Two proposed lower bounds for one electron and charges 1 and 1/4 at R = 1.1

In atomic units and in the continuum, h = −∇²/2 − 1/r₁ − 1/(4r₂), with the centres fixed 1.1 apart. E is its lowest level.
Test these claims.
(a) By Teller's theorem the total energy, with the repulsion (1/4)/1.1, is at least that of the separated parts, so E ≥ −1/2 − (1/4)/1.1.
(b) exp(−r₁ − r₂/4) has the local energy −17/32 − (1/4)·cos θ, with θ the angle at the electron. Where r₁ = r₂ = 1.1, θ = 60°, and the electron is mostly closer, so E ≥ −17/32 − 1/8.

Final and intermediate bounds are rounded outwards (lower ones down, upper ones up) unless marked otherwise, with their coefficients and those of P rounded in the safe direction. The gap comes from the printed bounds.

1. A bound that holds. Put ξ = (r₁ + r₂)/1.1, η = (r₂ − r₁)/1.1, x = (1 − η)/2 and ψ = (ξ + c)^σ·e^(βη − pξ)P(x), with σ = 1.375/(2p) − 1. Then hψ/ψ + 2p²/1.1² = (GP/P − f)/(2r₁r₂), where y = 1/(ξ + c),
f = σ[2pc + σ + 1 − 2(p(c² − 1) + cσ)y + (σ − 1)(c² − 1)y²] and GP = x(1 − x)(4(p² − β²)P + 4βP′ − P″) + (1 − 2x)((2β − 0.825)P − P′).
By Barta's inequality, P > 0 and GP ≥ P·max f prove that h is at least −2p²/R², with R the distance between the centres. P comes from the power series, and a polynomial is nonnegative on [0, 1] if its coefficients' running sums are.
At p = 0.65, σ = 1.375/1.3 − 1 ≈ 0.057692, and c = 0.97 gives f ≤ 0.1338 − 0.0020y + 0.0033y² ≤ 0.1338 for 0 < y ≤ 1/1.97.
With β = 0.4, P = 1 − 0.159x + 0.138x² has GP − 0.1338P = 0.0002 + 0.0008492x + 0.2771856x² − 0.12285x³ − 0.1449x⁴, with running sums 0.0002, 0.0010492, 0.2782348, 0.1553848, 0.0104848.
So E ≥ −2·0.65²/1.1² = −169/242 ≥ −0.6984.

2. A trial state. Take e^(−0.63ξ)Y with Y = 1 + 0.44η + 0.1η². The volume element is (ξ² − η²)dξ dη. So for charges Z₁ and Z₂ and a decay rate w in ξ, ⟨h⟩ = 2⟨w²(ξ² − 1) + (1 − η²)Y′²/Y² − R(Z₁ + Z₂)ξ − R(Z₁ − Z₂)η⟩/(R²⟨ξ² − η²⟩), with separate averages over ξ and η. The weight e^(−1.26ξ) on ξ > 1 gives ⟨ξ⟩ = 113/63 and ⟨ξ²⟩ = 15269/3969. Also
Y² = 1 + 0.88η + 0.3936η² + 0.088η³ + 0.01η⁴ and (1 − η²)Y′² = 0.1936 + 0.176η − 0.1536η² − 0.176η³ − 0.04η⁴.
The weight Y² has mean 1.1332 on |η| < 1, and gives ⟨η⟩ = 2332/8499, ⟨η²⟩ ≈ 0.36488 and ⟨(1 − η²)Y′²/Y²⟩ = 336/2833. So
⟨h⟩ ≈ 2(0.63²·2.8471 + 0.11860 − 1.375·1.7937 − 0.825·0.27439)/(1.1²(3.8471 − 0.36488)), and ⟨h⟩ ≤ −0.6854.

3. The claims.
(a) comes to −0.7272 (rounded up). That's true, as E ≥ −0.6984, but the argument fails. Teller's theorem is about the Thomas–Fermi functional, not the Schrödinger equation.
(b) comes to −0.6563 (rounded down), and is false: the trial state lies at least 0.0291 below it. Barta's bound needs the least local energy anywhere, however unlikely the place. On the axis beyond either centre θ = 0, which gives −25/32.

Result: −0.6984 ≤ E ≤ −0.6854. The gap is 1.9% of the trial state's total binding, 0.6854.